A moment bootstrap for the spinless model with two repulsions on the chain at n = 1/2

Spinless fermions move on an infinite one-dimensional lattice. The bonds are of two types:
  α: j–(j+1), with t = 1, V = 3
  β (farther pairs): j–(j+2), with t = 0, V = 1.5
Each site has four bonds.

  H = Σ_bonds [−t T_ij + V q_i q_j],

with T_ij = c†_i c_j + h.c. and q_i = n_i − ½. There are n = 1/2 fermions per site, and e is the ground-state energy per site. Which families of operators raise the lower bound on e most?

Bounds on e are rounded outwards (lower ones down, upper ones up), and a tiny safety margin can shift even round values. Gaps and percentages come from the rounded bounds.

For any operators O_a, the matrix ⟨O_a† O_b⟩ is positive semidefinite. The expectation values (moments) of a ground state averaged over the symmetries of H, particle–hole included, obey this. So the least energy of all symmetric moments that do, and that have the given density, is a lower bound, which a sum of squares certifies. The equation of motion
  [c_2, H] = −[c_1 + c_3] + 1.5 [q_0 + q_4] c_2 + 3 [q_1 + q_3] c_2
suggests which O to try.

Positive density matrices on single bonds, kept throughout, give e ≥ −2.12501. At that optimum the amplitudes g = ⟨c†_i c_j⟩ around a site have Σg² = 2 × 0.500² + 2 × 0.000² ≈ 0.500, above Pauli's limit ⟨n⟩(1 − ⟨n⟩) = 0.500 × 0.500 ≈ 0.250. Operators are taken from windows: those of radius 0 to 10, counted in bonds, around the sites 0 1 2 3 4 5 6 7 hold 8, 12, 16, 20, …, 44 and 48 sites. Taking as O every c_i and c†_i in the largest window gives −1.76208. With windows of radius 0, 1, 2, 3, 5, 8 and 10 this bound is −1.77829, −1.76896, −1.76573, −1.76425, −1.76296, −1.76228 and −1.76208.

Upper bounds come from trial states. Uncorrelated sites, filled at random, have energy 0. A Hartree–Fock state with about equal densities on all sites gives e ≤ −0.95279. Matrix-product states of bond dimension 16, 40 and 100 give e ≤ −0.96799, −0.96813 and −0.96815. A gap is the distance from a lower bound to −0.96815, relative to the energy 0.96815 gained over the uncorrelated sites.

Each round now tries every remaining family and keeps the best. One-site operators fill the window of radius 7, and the others that of radius 6, which has 61 bonds. Here a pair i, j is a bond; a triple i, j, k is any three connected sites; l is two bonds from i. Adjoints are included. The 7-site ρ is the density matrix of the sites 0 1 2 3 4 5 6. A ground state also has ⟨[H, O]⟩ = 0, which is tried for number-conserving O of low degree whose equation needs no new moments. Each entry is the rise of the rounded lower bound, in percent of the distance 0.79393 from −1.76208 to the upper bound, and 0 stands for anything under 0.05.
family | new moments at first | round 1 | round 2
{n_i, c†_i c_j} | 179 | 97.0 | 1.4
c_i c_j | 59 | 80.2 | 0
q_i c_j | 219 | 97.3 | 0.5
c_i c_j c_k | 162 | 94.5 | 0.1
c_i c_l | 57 | 0 | 0
q_i c_l | 210 | 8.1 | 0.1
7-site ρ | 355 | 98.1 | kept
⟨[H, O]⟩ = 0 | 0 | no equations | 0.1
Most of what q_i c_j offered in round 1 is also supplied by 7-site ρ. Most of what {n_i, c†_i c_j} offered in round 1 is also supplied by 7-site ρ.

In the ladder each row adds to those above it. The last columns are some uncertified means at one optimum. Sums and limits use their unrounded values.
added | moments | largest matrix | seconds for this solve alone | lower bound | gap | T_ij on α | q_i q_j on α | q_i q_j on β | Σg² | Pauli's limit
bonds only | 3 | 2 | <0.1 | −2.12501 | 119% | 1.000 | −0.250 | −0.250 | 0.500 | 0.250
c_i | 26 | 48 | <0.1 | −1.76208 | 82% | 0.637 | −0.250 | −0.250 | 0.203 | 0.250
7-site ρ | 381 | 48 | 0.3 | −0.98315 | 1.5% | 0.625 | −0.125 | 0.011 | 0.195 | 0.250
{n_i, c†_i c_j} | 537 | 159 | 1 | −0.97184 | 0.38% | 0.621 | −0.120 | 0.006 | 0.193 | 0.250
all the others at once | 1394 | 284 | 14 | −0.97129 | 0.32% | 0.621 | −0.121 | 0.009 | 0.193 | 0.250

From the bound −0.97184 after round 2, leaving out 7-site ρ costs 0.02019; {n_i, c†_i c_j} costs 0.01131; c_i costs next to nothing.

The gap 0.00314 of the best bound splits among the terms of H by the difference of their uncertified means:
term | coefficient per site | mean in the bound | in the best trial state | part of the gap
T_ij on α bonds | −1 | 0.62148 | 0.62019 | 0.00129
q_i q_j on α bonds | 3 | −0.12088 | −0.12126 | −0.00114
q_i q_j on β bonds | 1.5 | 0.00855 | 0.01055 | 0.00300
These approximate parts add up to 0.00315.

Result: −0.97129 ≤ e ≤ −0.96815, a gap of 0.32%. The best mean-field energy found, −0.95279, is too high by 0.01536 to 0.01850.